Lower bounds from smaller clusters, for a biexciton on an ionized donor with hole mass 20 and electron mass 1

Five point charges move in continuous three-dimensional space, with H = Σ pᵢ²/2mᵢ + Σᵢ<ⱼ qᵢqⱼ/rᵢⱼ and ħ = 1. Particles 1 to 5 have charges +1, +1, +1, −1, −1 and masses ∞, 20, 20, 1, 1. E is the bottom of the spectrum, with identical particles symmetric in space. Labels such as 14 name groups of particles. Bound E by splitting H.

Bounds are rounded outwards (lower ones down, upper ones up). Gaps, and percentages of them, come from the printed numbers.

If H is split into pieces, E is at least the sum of their ground energies. An attraction −g/r with kinetic energy νk²/2, where the momentum k is conjugate to the separation, has the ground energy −g²/(2ν). An isolated pair has ν = 1/mᵢ + 1/mⱼ:
attracting pairs | g | ν | energy alone
14, 15 | 1 | 1 | −0.5
24, 25, 34, 35 | 1 | 1.05 | −10/21

Drop the repulsions (12, 13, 23, 45) and divide each particle's kinetic energy equally among its attractions. Rounded down, the pairs get ν₁₄ = ν₁₅ = 1/3; ν₂₄ = ν₂₅ = ν₃₄ = ν₃₅ = 0.3583, so E ≥ −½[2 × 1/(1/3) + 4 × 1/0.3583] ≥ −8.5820. Tuning the shares was found to gain under 1%.

Any combination Σcₙpₙ with cⱼ − cᵢ = 1 (and c₁ = 0) is conjugate to the separation of i and j. A semidefinite program picks
k₁₄ = 0.122p₂ + 0.122p₃ + p₄ + 0.074p₅, ν₁₄ = 0.425
k₁₅ = 0.122p₂ + 0.122p₃ + 0.074p₄ + p₅, ν₁₅ = 0.425
k₂₄ = −0.201p₂ + 0.035p₃ + 0.799p₄ − 0.044p₅, ν₂₄ = 0.445
k₂₅ = −0.201p₂ + 0.035p₃ − 0.044p₄ + 0.799p₅, ν₂₅ = 0.445
k₃₄ = 0.035p₂ − 0.201p₃ + 0.799p₄ − 0.044p₅, ν₃₄ = 0.445
k₃₅ = 0.035p₂ − 0.201p₃ − 0.044p₄ + 0.799p₅, ν₃₅ = 0.445
To three decimals, Σνk² is 0.05p₂² + 0.05p₃² + 0.997p₄² + 0.997p₅² + 0.001p₄·p₅, and twice the kinetic energy is 0.05p₂² + 0.05p₃² + p₄² + p₅². Unrounded, the latter minus the former is positive semidefinite. So E ≥ −½[2 × 1/0.425 + 4 × 1/0.445] ≥ −6.8474.

A triple can also keep part of a repulsion. Each takes a positive part of the kinetic form, which fixes its three ν (rounded here, with their shares of the isolated values; the rest of each is spent in triples that lack that pair). Its energy is at least inf (hφ)/φ for its Hamiltonian h and any φ > 0 (Barta). Here log φ is a polynomial of 255 terms in compactified distances, and Bernstein expansions verify the infimum. With optimized shares:
145: potential −0.21/r₁₄ − 0.21/r₁₅ + 0.4/r₄₅, with ν₁₄ = 0.1134 (11%), ν₁₅ = 0.1134 (11%), ν₄₅ = 0.0143 (0.72%). Its pair 14 alone would have −0.1944, and the triple is above −0.19480.
245 (and likewise 345): potential −0.17/r₂₄ − 0.17/r₂₅ + 0.3/r₄₅, with ν₂₄ = 0.1038 (9.9%), ν₂₅ = 0.1038 (9.9%), ν₄₅ < 0.0001. Its pair 24 alone would have −0.1392, and the triple is above −0.13941.
124 (and likewise 125, 134, 135): potential −0.395/r₁₄ − 0.42/r₂₄ + 0.5/r₁₂, with ν₁₄ = 0.2866 (29%), ν₂₄ = 0.3241 (31%), ν₁₂ = 0.0011 (2.2%). Its pair 24 alone would have −0.2721, and the triple is above −0.27863.
234 (and likewise 235): potential −0.41/r₂₄ − 0.41/r₃₄ + 0.5/r₂₃, with ν₂₄ = 0.3071 (29%), ν₃₄ = 0.3071 (29%), ν₂₃ = 0.0008 (0.80%). Its pair 24 alone would have −0.2737, and the triple is above −0.27550.
So E ≥ −0.19480 − 2 × 0.13941 − 4 × 0.27863 − 2 × 0.27550 ≥ −2.1392.

From above, 300 correlated Gaussians give E ≤ −1.1934, in ball arithmetic. Relative to that energy:
pieces | E ≥ | gap | seconds
pairs, equal shares | −8.5820 | 619% | –
pairs, mixed momenta | −6.8474 | 474% | 0.03
triples | −2.1392 | 79% | 86
Thus −2.1392 ≤ E ≤ −1.1934, from the row for triples. Triples close 83% of the gap that pairs leave.

The rest is uncertified. The triples' own trial energies add up to −2.1090, so up to about 3.2% of their gap comes from bounding them, and the rest from the splitting. With the repulsions dropped, the best triples would give about −6.54. In the Gaussian state the repulsion is 1.03 (12, 13), 0.447 (23) and 0.530 (45), or 35% of the pairs' gap of 5.6540. Each triple's mean in that state exceeds its bound. The last column is the loss, relative to |E|, of the best splitting without that triple and its copies.
triple | mean | excess, over all copies | loss without it
145 | −0.01792 | 0.17688 | 6.6%
245 (×2) | −0.01073 | 0.25736 | 11%
124 (×4) | −0.19205 | 0.34632 | 130%
234 (×2) | −0.19295 | 0.16510 | 39%

The relaxations' optimal ⟨1/r⟩, beside the Gaussian state's:
pairs | coupling | pairs' optimum | triples' optimum | Gaussians
12, 13 | +1 | dropped | 0.33 | 0.514
14, 15 | −1 | 2.35 | 0.93 | 0.793
23 | +1 | dropped | 0.24 | 0.447
24, 25, 34, 35 | −1 | 2.25 | 0.81 | 0.702
45 | +1 | dropped | under 0.004 | 0.530